XY square pyramid of five spins with a staggered mode

With Pauli matrices X, Y, Z, and no cut-off on the quanta, whose energy is the unit,
H = h + a†a + gV(a + a†), g = 0.2,
h = −0.5(X₁X₂ + Y₁Y₂ + X₁X₃ + Y₁Y₃ + X₁X₄ + Y₁Y₄ + X₁X₅ + Y₁Y₅ + X₂X₃ + Y₂Y₃ + X₂X₅ + Y₂Y₅ + X₃X₄ + Y₃Y₄ + X₄X₅ + Y₄Y₅),
V = Z₁ − Z₂ − Z₃ − Z₄ − Z₅.
Enclose the lowest energy E.

Bounds are rounded outwards (lower ones down, upper ones up). Gaps come from the printed numbers.

h has the lowest level −4.873. With |A|² = A†A, dropping |a + gV|² leaves h − 0.04V² ≥ −5.052, where
V² = 5 − 2(Z₁Z₂ + Z₁Z₃ + Z₁Z₄ + Z₁Z₅ − Z₂Z₃ − Z₂Z₄ − Z₂Z₅ − Z₃Z₄ − Z₃Z₅ − Z₄Z₅).
The bound ignores the commutators
C = [h, V] = −2i(X₁Y₂ − Y₁X₂ + X₁Y₃ − Y₁X₃ + X₁Y₄ − Y₁X₄ + X₁Y₅ − Y₁X₅),
D = [V, C] = 8(X₁X₂ + Y₁Y₂ + X₁X₃ + Y₁Y₃ + X₁X₄ + Y₁Y₄ + X₁X₅ + Y₁Y₅),
C†C = 32 − 8(Z₁Z₂ + Z₁Z₃ + Z₁Z₄ + Z₁Z₅ − X₂X₃ − Y₂Y₃ − X₂X₄ − Y₂Y₄ − X₂X₅ − Y₂Y₅ − X₃X₄ − Y₃Y₄ − X₃X₅ − Y₃Y₅ − X₄X₅ − Y₄Y₅).

Eigenstates have ⟨[H, Va]⟩ = ⟨(C − V)a − gV²⟩ = 0. Adding cg times this and its adjoint turns the square into |a + g(1 − c)V − gcC|², and leaves h − g²[(1 + c²)V² − c(1 − c)D + c²C†C]. Its lowest level, a lower bound on E for any c, is at least −4.989 at c = 0.05, −4.953 at 0.1, −4.945 at 0.15, −4.964 at 0.2 and −5.011 at 0.25 (near the best of eleven values tried, 8 ms in all). For c = 0.15 the operator is
h − 0.0409V² + 0.0051D − 0.0009C†C = −0.2333 − 0.4592(X₁X₂ + Y₁Y₂ + X₁X₃ + Y₁Y₃ + X₁X₄ + Y₁Y₄ + X₁X₅ + Y₁Y₅) + 0.089(Z₁Z₂ + Z₁Z₃ + Z₁Z₄ + Z₁Z₅) − 0.5072(X₂X₃ + Y₂Y₃ + X₂X₅ + Y₂Y₅ + X₃X₄ + Y₃Y₄ + X₄X₅ + Y₄Y₅) − 0.0818(Z₂Z₃ + Z₂Z₄ + Z₂Z₅ + Z₃Z₄ + Z₃Z₅ + Z₄Z₅) − 0.0072(X₂X₄ + Y₂Y₄ + X₃X₅ + Y₃Y₅).

The adiabatic bound works with the coordinate q = (a + a†)/2 instead. The zero-point energy of an oscillator of frequency κ gives a†a ≥ (1 − κ²)q² − (1 − κ)/2, and what is left can be minimized at each q. The lowest level of h + 0.4qV is concave in q, so it lies above its chords, and its slope is at most 2 in size. At q = 0, ±0.2, …, ±1.2 it is at least −4.873, −4.932, −5.001, −5.081, −5.171, −5.271, −5.382. With κ = 0.65 the worst piece is −4.863 − 0.345q + 0.5775q² − 0.175, at q ≈ 0.299, so E ≥ −5.090. A finer and wider grid gives −5.051 at κ = 0.8, and a coherent state at q = 0.15 gives E ≤ −4.893.

Ritz gives −4.9172 with 1 quantum, −4.92074 with 2 and −4.9209843 with 4. From below, E ≥ x if every 32×32 pivot Fₙ = h + n − x − (n + 1)g²VFₙ₊₁⁻¹V is positive, where a completed square shows Fₙ ≥ n/2 for large n. With that and Ritz at 16 quanta, E is in [−4.9209849, −4.9209848] (30 ms). Relative to the shift from h's level (≈ 0.0480) the gaps are 273% (square), 50% (commutator) and 271% (adiabatic).

uncertified means | h | V² | D | C†C
lowest level at c = 0 | −4.87 | 4.59 | 38.70 | 95.21
at c = 0.15 | −4.87 | 4.57 | 38.66 | 95.19
Ritz state, with ⟨a†a⟩ ≈ 0.030 | −4.85 | 4.55 | 38.28 | 95.19

As g varies, with the lower bounds on the left:
g | square | commutator (c) | adiabatic (κ) | E | coherent state
0.05 | −4.884 | −4.878 (0.15) | −4.909 (0.96) | [−4.876, −4.875] | −4.874
0.1 | −4.917 | −4.891 (0.15) | −4.950 (0.92) | [−4.885, −4.884] | −4.877
0.15 | −4.973 | −4.913 (0.15) | −4.998 (0.85) | [−4.899, −4.898] | −4.883
0.2 | −5.052 | −4.945 (0.15) | −5.051 (0.8) | [−4.921, −4.920] | −4.893
0.3 | −5.290 | −5.047 (0.15) | −5.190 (0.6) | [−4.995, −4.994] | −4.929
0.4 | −5.651 | −5.226 (0.15) | −5.420 (0.25) | [−5.139, −5.138] | −5.021